A particle in a floor plan of six rectangles

A · B ·
C D E F

The columns are 4, 4, 1 and 2 wide, and the rows, from the top, 4 and 2 high. Bound the lowest eigenvalue λ of the continuum −∇² in the lettered region, with ψ = 0 on its walls. How much does λ rise when one rectangle is removed?

Bounds, including those on each rise, are rounded outwards (lower ones down, upper ones up). Gaps and rises come from the printed bounds.

Enlarging the region lowers λ, so the enclosing 11×6 box gives λ ≥ π²(1/121 + 1/36) ≥ 0.3557. Rounding it into a disc of the same area 42 also lowers it (Faber–Krahn), so λ ≥ 2.4048²π/42 ≥ 0.4325. Along a wall-to-wall chord of length ℓ, the kinetic energy is at least π²/ℓ² per unit probability. Summed over the axis-parallel chords through a point, 1/ℓ² is 1/121 + 1/36 = 157/4356 in C and E; 1/36 + 1/16 = 13/144 in A; 1/121 + 1/4 = 125/484 in D and F; 1/36 + 1 = 37/36 in B. So λ ≥ 157π²/4356 ≥ 0.3557.

The inscribed 4×6 rectangle AC gives λ ≤ 13π²/144 ≤ 0.8911. A better trial state mixes the normalized ground states of two rectangles, each extended by zero: u₁ on AC (4×6, level 0.8911) and u₂ on CDEF (11×2, level 2.549). Where they overlap, (∫uᵢuⱼ, ∫∇uᵢ·∇uⱼ) is (0.144, 0.0513) for u₁u₂. These are rounded to the safe side, and ψ = 25u₁ + u₂ has ∫ψ² ≥ 633.2 and ∫|∇ψ|² ≤ 562.0515, so λ ≤ 0.8877.

Hersch's method gives each shared edge its own number p, and adds p∫ψ² over that edge to the energy on one side and −p∫ψ² on the other, which changes nothing in total. Each rectangle then separates into intervals with these Robin coefficients at their ends (∞ at walls), and λ is at least the lowest rectangle's level. The table gives each interval's two coefficients and its ground state, with rounded constants and coordinates measured within the rectangle, and adds up the exact levels, each rounded down.

rectangle | x ends: ground state | y ends: ground state | level ≥
A | (∞, ∞): sin(πx/4) | (0.19, ∞): sin(0.486(4−y)) | 0.616 + 0.236 = 0.852
B | (∞, ∞): sin(πx) | (−3, ∞): sinh(3.00(4−y)) | 9.869 − 9.000 = 0.869
C | (∞, 1.27): sin(0.665x) | (∞, −0.19): sin(0.641y) | 0.442 + 0.411 = 0.853
D | (−1.27, 1.03): cosh(1.27(4−x) + 1.1) | (∞, ∞): sin(πy/2) | −1.613 + 2.467 = 0.854
E | (−1.03, 1.28): sinh(0.995(1−x) + 1.0) | (∞, 3): sin(1.36y) | −0.991 + 1.844 = 0.853
F | (−1.28, ∞): sinh(1.26(2−x)) | (∞, ∞): sin(πy/2) | −1.598 + 2.467 = 0.869

Hence λ ≥ 0.852, set by A. Subdividing tightens this. Each row below uses the optimal p on its grid for the lower bound, and Rayleigh–Ritz with piecewise biquadratic functions for the upper one. Graded parts grow as 1:3:5:… from both ends.

parts per side | numbers p | functions | lower | upper | gap/upper | time
1 | 5 | 11 | 0.853 | 0.887 | 3.8% | 8 ms
2 equal | 34 | 69 | 0.858 | 0.878 | 2.3% | 20 ms
4 equal | 164 | 329 | 0.8644 | 0.8719 | 0.86% | 30 ms
8 equal | 712 | 1425 | 0.8676 | 0.8711 | 0.40% | 80 ms
8 graded | 712 | 1425 | 0.8692 | 0.8708 | 0.18% | 0.1 s
16 graded | 2960 | 5921 | 0.87020 | 0.87062 | 0.048% | 0.3 s

The certificate's 0.852 closes 96% of the gap between Faber–Krahn's 0.4325 and the upper bound 0.87062.

Removing a rectangle can only raise λ. The same method encloses the new level, here for four of the rectangles, beside the (uncertified) probability that it held before. Rises are measured from [0.87020, 0.87062].

removed | probability | lower | upper | rise
A | 77% | 2.493 | 2.496 | 186% to 187%
B | <0.1% | 0.8699 | 0.8707 | at most 0.058%
C, which cuts off A | 22% | 1.233 | 1.234 | 41% to 42%
D, which cuts off AC | 0.3% | 0.8910 | 0.8911 | 2.3% to 2.5%